Bounds from concavity in the spinless t–V model on the zigzag ladder at n = 1/2

Spinless fermions move on an infinite one-dimensional lattice. The bonds are of two types:
  α (first neighbours): j–(j+1)
  β (second neighbours): j–(j+2)
Each site has four bonds.

  H = Σ_bonds [−t T_ij + V q_i q_j],

with T_ij = c†_i c_j + h.c. and q_i = n_i − ½. Here t = 1 and V = 3. There are n = 1/2 fermions per site, and e is the ground-state energy per site. What do energy bounds at other values of V prove about w = ⟨∂H/∂V⟩ per site, in any ground state at V = 3?

Bounds on e and w are rounded outwards (lower ones down, upper ones up). Gaps come from the printed numbers.

Here w = ⟨q_i q_j on α bonds⟩ + ⟨q_i q_j on β bonds⟩, averaged over equivalent terms. The ground state at V = 3 is a trial state at any other V, so e(V) ≤ e(3) + (V − 3)w. A lower bound at a larger V therefore limits w from below, and one at a smaller V from above.

Lower bounds come from Anderson's argument. In a symmetry-averaged state equivalent terms have equal means, so one cell of H − μ Σ q_i has the same mean as any cluster operator h with the same total coefficient for each type of term. That mean is at least the lowest level of h over all particle numbers. The coefficients are optimized on the sites 0 1 2 3 4 5, and then on 0 1 2 3 4 5 6 7 8 9 10 11 12, in 2 s a point. Upper bounds are from matrix-product states of bond dimension up to 56. The gap between the two is given relative to the energy that the upper bound gains over uncorrelated sites, filled at random. These have energy 0.

At V = 3, with sites numbered from 1 as listed, the coefficients on six sites, at μ = 0.54, round to
  h = −0.17(T_12 + T_56)/2 − 0.54(T_23 + T_45)/2 − 0.29 T_34 − 0.5(T_13 + T_46)/2 − 0.5(T_24 + T_35)/2 + 0.53(q_1 q_2 + q_5 q_6)/2 + 1.47(q_2 q_3 + q_4 q_5)/2 + q_3 q_4 + 1.11(q_1 q_3 + q_4 q_6)/2 + 1.89(q_2 q_4 + q_3 q_5)/2 − 0.22(q_1 + q_6)/2 + 0.02(q_2 + q_5)/2 − 0.34(q_3 + q_4)/2.
With 0, 1, 2, … fermions the lowest levels are about 1.77, −0.55, −1.311, −1.317, −1.315, −0.55, 1.23. The proved minimum gives e ≥ −1.3169 ≥ −1.317. A separate certificate, not shown, has less rounded coefficients, and its own minimum over all particle numbers gives −1.316.

At V = 6, the coefficients on six sites, at μ = 0.56, round to
  h = −0.15(T_12 + T_56)/2 − 0.54(T_23 + T_45)/2 − 0.31 T_34 − 0.59(T_13 + T_46)/2 − 0.41(T_24 + T_35)/2 + 1.04(q_1 q_2 + q_5 q_6)/2 + 2.94(q_2 q_3 + q_4 q_5)/2 + 2.02 q_3 q_4 + 2.03(q_1 q_3 + q_4 q_6)/2 + 3.97(q_2 q_4 + q_3 q_5)/2 − 0.24(q_1 + q_6)/2 − 0.01(q_2 + q_5)/2 − 0.31(q_3 + q_4)/2.
The levels are about 3.28, −0.58, −1.900, −1.903, −1.907, −0.71, 2.72. The proved minimum gives e ≥ −1.9070 = −1.907. A separate certificate with less rounded coefficients gives −1.904.

The table's other lower bounds, including all those on 13 sites, come from separate certificates that are not shown. Unless stated otherwise, what follows uses the better lower bound in each row.
V | lower bound, 6 sites | lower bound, 13 sites | upper bound | gap
0 | −0.878 | −0.815 | – | –
0.75 | −0.968 | −0.890 | – | –
1.5 | −1.071 | −0.981 | −0.952 | 3.0%
2.25 | −1.188 | −1.085 | – | –
3 | −1.316 | −1.202 | −1.166 | 3.1%
4.5 | −1.598 | −1.467 | – | –
6 | −1.904 | −1.769 | −1.735 | 2.0%
9 | −2.559 | −2.435 | – | –
12 | −3.248 | −3.139 | – | –

The chords from V = 3 are:
  to 0: w ≤ (−1.166 + 0.815)/3 ≤ −0.117
  to 0.75: w ≤ (−1.166 + 0.890)/2.25 ≤ −0.122
  to 1.5: w ≤ (−1.166 + 0.981)/1.5 ≤ −0.123
  to 2.25: w ≤ (−1.166 + 1.085)/0.75 ≤ −0.108
  to 4.5: w ≥ (−1.467 + 1.166)/1.5 ≥ −0.201
  to 6: w ≥ (−1.769 + 1.166)/3 ≥ −0.201
  to 9: w ≥ (−2.435 + 1.166)/6 ≥ −0.212
  to 12: w ≥ (−3.139 + 1.166)/9 ≥ −0.220
So −0.201 ≤ w ≤ −0.123, from V = 4.5 and 1.5. The trial state has −0.160 (uncertified). With six sites the range is −0.232 to −0.096. The short chord to 2.25 is not the best, and over so small a step the gap 0.036 amounts to 0.048 in w.

At V = 1.5 the best chords go to 3 and 0: w ≥ (−1.202 + 0.952)/1.5 ≥ −0.167 and w ≤ (−0.952 + 0.815)/1.5 ≤ −0.091, against −0.125 in the trial state.
At V = 6 the best chords go to 9 and 4.5: w ≥ (−2.435 + 1.735)/3 ≥ −0.234 and w ≤ (−1.735 + 1.467)/1.5 ≤ −0.178, against −0.214 in the trial state.
Thus w falls by at least 0.011 from V = 1.5 to 6. Concavity also fills in the table: e(3.75) is at least the average of −1.202 and −1.467, so at least −1.335, and at most −1.166 + 0.75 × (−0.123) ≤ −1.258.